How a potential on F polarizes the rest of hypofluorous acid

Hypofluorous acid, HOF, lies in the yz plane, with z pointing from O to F and H on the +y side. It has O–H = 0.97 Å, O–F = 1.42 Å and ∠HOF = 98°. Ĥ is the Coulomb Hamiltonian of 14 electrons (4 more are frozen) in 9 orbitals: 3a′² 4a′² 5a′² 1a″² 6a′² 7a′² 2a″² of Hartree–Fock (RHF) in cc-pVDZ, and the 2 virtual combinations closest to the STO-3G space. Its rounded integrals define a finite-basis problem, not the continuum one. Energies are in Eh, with totals counted from E(RHF) = −174.746 Eh. The Fock levels are 3a′ −1.648 (75% on F), 4a′ −1.311 (62% on O), 5a′ −0.772 (49% on O), 1a″ −0.717 (72% on F), 6a′ −0.679 (66% on F), 7a′ −0.599 (53% on F), 2a″ −0.536 (72% on O), 8a′ 0.269 (58% on O) and 9a′ 0.494 (64% on H). Percentages are uncertified weights of orbitals on atoms and, below, of vectors in excitations i → a of the RHF determinant (only the largest are listed).

ψ is the lowest of 302 ¹A′ states (in Cs), with energy E₀. Let O_b be the number of valence electrons on atom b, in Löwdin-orthogonalized projections of the valence STO-3G functions. Adding −εO_a to Ĥ, where a is F, changes ⟨O_b⟩ by εR_b to first order. Bound R_b, first when b is H. Bounds are rounded outwards. Widths are taken from the printed bounds; other table entries, intermediate steps and diagnostics use unrounded values.

As an exception, the self-response's ratio to the uncoupled one comes from the printed numbers. Its range is rounded outwards.

R_b = 2⟨f|K⁻¹|g⟩, where K = Ĥ − E₀, and f and g are the parts of O_aψ and O_bψ orthogonal to ψ. An untimed diagonalization, then verified, supplies ψ and the gap in K ⪰ Δ for each symmetry in which f has a part:
symmetry | states | lowest state | Δ | f consists of | ‖f‖ | ‖g‖ | ⟨f, g⟩
¹A′ | 301 | 72% 7a′ → 8a′ | 0.302 | 58% 6a′ → 8a′ and 20% 3a′ → 8a′ | 0.5642 | 0.6191 | −0.0346

For any x and y, with residuals r = f − Kx and s = g − Ky, J = ⟨f, y⟩ + ⟨x, s⟩ is off by ⟨r|K⁻¹|s⟩. As ‖2K⁻¹ − 1/Δ‖ ≤ 1/Δ, R_b lies in 2J + (⟨r, s⟩ ± ‖r‖‖s‖)/Δ (Barnsley–Robinson). With x = y = 0 this is (−0.03456 ± 0.5642×0.6191)/0.302 ≈ [−1.28, 1.05]. Taking x = f/ω, with f's mean excitation energy ω = 0.951, and y likewise, gives −0.1324 + (−0.007192 ± 0.2133×0.1812)/0.302 ≈ [−0.29, −0.02]. Later rows make J stationary in larger spaces: the span of O_cψ over all atoms c, or excitations of the determinant. Widths are relative to the uncertified R_b = −0.156.
x and y | dimension | ms | 2J | centre shift | ± | R_b | relative width | R_a
x = y = 0 | 0 | 0.8 | 0 | −0.114 | 1.157 | [−1.28, 1.05] | 1490% | [0.00, 2.11]
x ∝ f, y ∝ g | 1 | 0.9 | −0.132 | −0.024 | 0.128 | [−0.29, −0.02] | 173% | [0.66, 0.98]
span of all O_cψ | 2 | 1 | −0.132 | −0.049 | 0.123 | [−0.31, −0.05] | 167% | [0.67, 0.97]
singles | 10 | 2 | −0.163 | 0.053 | 0.28 | [−0.40, 0.18] | 372% | [0.67, 1.17]
up to doubles | 75 | 2 | −0.176 | 0.083 | 0.171 | [−0.27, 0.08] | 224% | [0.71, 0.96]
up to triples | 195 | 3 | −0.1553 | −0.0012 | 0.0053 | [−0.162, −0.151] | 7.1% | [0.744, 0.756]

2J is no bound off the diagonal: it is too high in the row 'x ∝ f, y ∝ g' and too low in 'singles'.

For all atoms, beside the uncertified sum over uncoupled RHF orbitals:
b | bonds from F | ⟨f, g⟩ | uncoupled | x ∝ f, y ∝ g | span of all O_cψ | up to triples | first of all the trial spaces to fix the sign
F | 0 | 0.3184 | 0.931 | [0.66, 0.98] | [0.67, 0.97] | [0.744, 0.756] | x ∝ f, y ∝ g
O | 1 | −0.2838 | −0.922 | [−0.79, −0.48] | [−0.79, −0.49] | [−0.601, −0.587] | x ∝ f, y ∝ g
H | 2 | −0.0346 | −0.009 | [−0.29, −0.02] | [−0.31, −0.05] | [−0.162, −0.151] | x ∝ f, y ∝ g

Alternation of the sign with the number of bonds provably fails at H. By the best bounds on R_a, the self-response is 0.79 to 0.82 times the uncoupled one.